Weighted Anderson clusters for a spin-½ Heisenberg strip with three sites, two squares and four pentagons per cell

Each cell n ∈ ℤ has spins aₙ, bₙ and cₙ of length ½ (ħ = 1), and

H = Σₙ [aₙ·cₙ + aₙ·aₙ₊₁ + aₙ·bₙ₊₁ + bₙ·bₙ₊₁ + bₙ·cₙ₊₁ + cₙ·aₙ₊₂].

Bound the ground-state energy per cell, e, by sharing each coupling among its copies in a finite cluster, equally and then optimally.

Gaps come from the printed, rounded bounds.

If the translates of K add up to H, then e is at least K's lowest level. All bounds are verified and rounded outwards. On the consecutive sites c₁, a₂, b₂, c₂, a₃, b₃, c₃ (written c₁…c₃), equal shares give

K = (1/2) (a₂·c₂ + a₃·c₃) + a₂·a₃ + a₂·b₃ + b₂·b₃ + b₂·c₃ + c₁·a₃.

The sectors of K begin at −2.546 for total spin ½ (14 multiplets), −1.966 for 3/2 (14), −0.522 for 5/2 (6) and 1.5 for 7/2 (1). So e ≥ −2.546.

The lowest multiplet has ⟨a₂·c₂⟩ = −0.34 and ⟨a₃·c₃⟩ = −0.02. To first order, moving part of a positive coupling to a copy with a higher mean raises the level. Optimizing and rounding gives

K = 0.25 a₂·c₂ + 0.75 a₃·c₃ + a₂·a₃ + a₂·b₃ + b₂·b₃ + b₂·c₃ + c₁·a₃.

The sectors of K begin at −2.493 for total spin ½, −2.017 for 3/2, −0.537 for 5/2 and 1.5 for 7/2. So e ≥ −2.493. This cluster's −2.489 in the table below uses the shares before rounding.

Matrix-product states of bond dimension χ give e ≤ −1.246 (χ = 2), −1.482 (χ = 4), −1.656 (χ = 8), −1.719 (χ = 16), −1.754 (χ = 32) and −1.762 (χ = 48). For 10 of the 22 clusters tried, picked by their results, the table has the lower bound with equal shares, that level's total spin, and the bound with optimized shares. A gap is the distance to −1.762 as a fraction of |e| ≈ 1.762.

cluster | spins | states | equal shares | total spin | gap | optimized | gap | time
c₁…c₃ | 7 | 128 | −2.546 | ½ | 44% | −2.489 | 41% | 0.04 s
b₁…c₃ | 8 | 256 | −2.489 | 0 | 41% | −2.460 | 40% | 0.05 s
c₁…b₄ | 9 | 512 | −2.440 | ½ | 38% | −2.127 | 21% | 0.1 s
a₁…a₄ | 10 | 1024 | −2.103 | 1 | 19% | −2.066 | 17% | 0.3 s
b₁…b₄ | 10 | 1024 | −2.173 | 1 | 23% | −2.043 | 16% | 0.2 s
c₁…c₄ | 10 | 1024 | −2.120 | 1 | 20% | −2.007 | 14% | 0.2 s
b₁…c₄ | 11 | 2048 | −2.041 | ½ | 16% | −1.959 | 11% | 0.3 s
a₁…c₄ | 12 | 4096 | −2.062 | 0 | 17% | −1.946 | 10% | 0.7 s
c₁…c₅ | 13 | 8192 | −1.992 | ½ | 13% | −1.930 | 9.5% | 1 s
b₁…c₅ | 14 | 16384 | −1.979 | 0 | 12% | −1.919 | 8.9% | 4 s

So −1.919 ≤ e ≤ −1.762. The lower bound comes from the row b₁…c₅, by a separate certificate that is not printed. Optimized, b₁…c₄ already beats the −1.979 of 14 spins with equal shares.

On b₁…c₅, the rounded shares below, listed from left to right, prove e ≥ −1.920. This cluster's −1.919 in the table above uses the shares before rounding. At the optimum, some state of the lowest level gives all copies of a term one mean. The means are uncertified.

term | copies' means at equal shares | new shares | common mean at the optimum | trial state
aₙ·cₙ | −0.34, −0.16, −0.19, −0.21 | 0.16, 0.33, 0.3, 0.21 | −0.228 | −0.242
aₙ·aₙ₊₁ | −0.34, −0.25, −0.29 | 0.22, 0.49, 0.29 | −0.284 | −0.285
aₙ·bₙ₊₁ | −0.28, −0.26, −0.36 | 0.31, 0.44, 0.25 | −0.255 | −0.208
bₙ·bₙ₊₁ | −0.50, −0.19, −0.30, −0.33 | 0.04, 0.35, 0.44, 0.17 | −0.314 | −0.312
bₙ·cₙ₊₁ | −0.34, −0.34, −0.41, −0.39 | 0.2, 0.15, 0.45, 0.2 | −0.391 | −0.343
cₙ·aₙ₊₂ | −0.48, −0.37, −0.52 | 0.32, 0.52, 0.16 | −0.446 | −0.374

Periodic rings have the uncertified energies per cell −1.6100 for 3 cells (above [−1.919, −1.762]), −1.7295 for 4 (above) and −1.8128 for 5 (inside).

With coupling J on cₙ·aₙ₊₂, the cluster c₁…c₃ has these rounded best shares. The upper bounds use χ ≤ 16.

J | equal-share bound | shares of aₙ·cₙ | e ≥ | e ≤
0.25 | −2.067 | 0.1, 0.9 | −1.999 | −1.552
0.5 | −2.214 | 0.25, 0.75 | −2.158 | −1.586
1.5 | −2.898 | 0.25, 0.75 | −2.845 | −1.933
2 | −3.258 | 0.1, 0.9 | −3.199 | −2.207